Bounds on the charge gap of a C₁₁H₁₁ radical with one pentagon in the Hubbard model

The molecule is C₁₁H₁₁, with the SMILES [CH2]C1=CC(C=CC=C)=CC1=C. Its 11 carbons, numbered in that order, have one π orbital each, and the 11 bonds are 1–2–…–8, 9–10–11, 2–10 and 4–9. The Hamiltonian is H = −t Σ hᵢⱼ + U Σ nᵢ↑nᵢ↓, where hᵢⱼ = Σσ (c†ᵢσ cⱼσ + h.c.) hops along a bond. Here t = 1 and U = 8, so energies are in units of t.

E(N) is the lowest energy of this finite lattice model with N π electrons and any spin. We bound Δ = E(12) + E(10) − 2E(11), the model's ionization energy less its electron affinity.

Bounds are rounded outwards (lower ones down, upper ones up). Differences and percentages come from the printed numbers.

The Hückel levels are −2.305, −1.710, −1.214, −1, −0.457, 0, 0.387, 0.779, 1.503, 2 and 2.016, so 11 free electrons leave an open shell, with one in the orbital at 0. Atom by atom, the frontier orbital is (0.50, 0, −0.50, 0, 0, 0, 0, 0, 0.50, 0, −0.50) at 0.

energy | N = 10 | N = 11 | N = 12 | second difference
free electrons | −13.372 | −13.372 | −13.372 | 0.000
least interaction energy | 0 | 0 | 8 | 8
best determinant found (upper bounds) | −3.721 | −2.475 | 4.251 | 5.480
Lanczos vector (upper bounds) | −5.194 | −3.481 | 2.712 | 4.480

The Lanczos vectors have spins 0, 1/2 and 0. To prove Δ > 0, lower bounds on E(10) and E(12) must add up to more than 2×(−3.481) = −6.962. For each N we minimize ⟨H⟩ over moments for which ⟨A†B⟩ is a positive semidefinite matrix and ⟨A†(Σnᵢ − N)⟩ = 0, averaging over the symmetry (1↔11, 2↔10, 3↔9), and verify the dual solution in interval arithmetic. For N = 11 every multiplet has a member with total Sᶻ = ½, so that is fixed too. Rung 0 draws A and B from 1, cᵢσ, nᵢ, nᵢ↑nᵢ↓, cᵢ↑cᵢ↓ and the spins Sᵢ, and each later rung adds a family, all together with adjoints, spin-rotated images and i ↔ j.

rung | added | most moments | seconds | E(10) ≥ | E(11) ≥ | E(12) ≥ | Δ ≥ | Δ ≤
0 | – | 457 | 0.4 | −13.370 | −13.347 | −5.372 | −11.780 | 24.212
1 | nᵢ↓cᵢ↑ on the 11 atoms | 655 | 0.6 | −6.892 | −4.556 | 1.069 | 1.139 | 6.630
2 | Sᶻᵢcⱼ↑ + S⁻ᵢcⱼ↓ on the 11 bonds | 1358 | 2.9 | −6.042 | −3.909 | 1.924 | 2.844 | 5.336
3 | Sᶻᵢcₖ↑ + S⁻ᵢcₖ↓ on the 14 pairs i, k two bonds apart | 2848 | 16 | −5.798 | −3.678 | 2.176 | 3.340 | 4.874
4 | c†ᵢσ cⱼσ′ and cᵢσ cⱼσ′ on the 11 bonds | 3726 | 30 | −5.779 | −3.677 | 2.198 | 3.381 | 4.872

Rung 1 is the first to prove Δ > 0. By the last, 11 electrons are favoured over both 10 and 12 for every chemical potential between −3.481 + 5.779 = 2.298 and 2.198 + 3.481 = 5.679. Rung 2 shows that the determinants' 5.480 is too high. The last brackets on the three energies are 0.585, 0.196 and 0.514 wide, which makes that on Δ 1.491 wide, or 33% of the trial states' |Δ|.

Rung 3 gives these bounds when it is told less about the sector.

rung 3 with | E(10) ≥ | E(11) ≥ | E(12) ≥ | Δ ≥ | Δ ≤
no condition on Sᶻ | −5.798 | −3.691 | 2.176 | 3.340 | 4.900
only ⟨Σnᵢ⟩ = N | −5.798 | −3.691 | 2.176 | 3.340 | 4.900

These are some of the last rung's uncertified moments, with the symmetry-averaged trial states' in brackets.

moment | N = 10 | N = 11 | N = 12
⟨n₁⟩ | 0.946 (0.937) | 1.000 (1.000) | 1.051 (1.040)
⟨n₂⟩ | 0.876 (0.868) | 1.000 (1.000) | 1.129 (1.141)
⟨n₃⟩ | 0.891 (0.848) | 1.000 (1.000) | 1.117 (1.163)
⟨n₄⟩ | 0.857 (0.820) | 1.000 (1.000) | 1.159 (1.196)
⟨n₅⟩ | 0.899 (0.937) | 1.000 (1.000) | 1.093 (1.061)
⟨n₆⟩ | 0.915 (0.959) | 1.000 (1.000) | 1.073 (1.037)
⟨n₇⟩ | 0.939 (0.986) | 1.000 (1.000) | 1.049 (1.012)
Σ⟨nᵢ↑nᵢ↓⟩ | 0.307 (0.326) | 0.408 (0.390) | 1.315 (1.331)

For other values of U rung 2 gives:

U | E(10) | E(11) | E(12) | Δ ≥ | trial Δ | Δ ≤
1 | [−11.370, −11.269] | [−10.996, −10.901] | [−10.403, −10.295] | 0.029 | 0.238 | 0.428
2 | [−9.893, −9.602] | [−9.128, −8.884] | [−7.946, −7.662] | −0.071 | 0.504 | 0.992
4 | [−7.949, −7.337] | [−6.533, −6.087] | [−4.008, −3.437] | 0.217 | 1.400 | 2.292
16 | [−4.675, −3.791] | [−2.066, −1.813] | [11.316, 12.146] | 10.267 | 11.981 | 12.487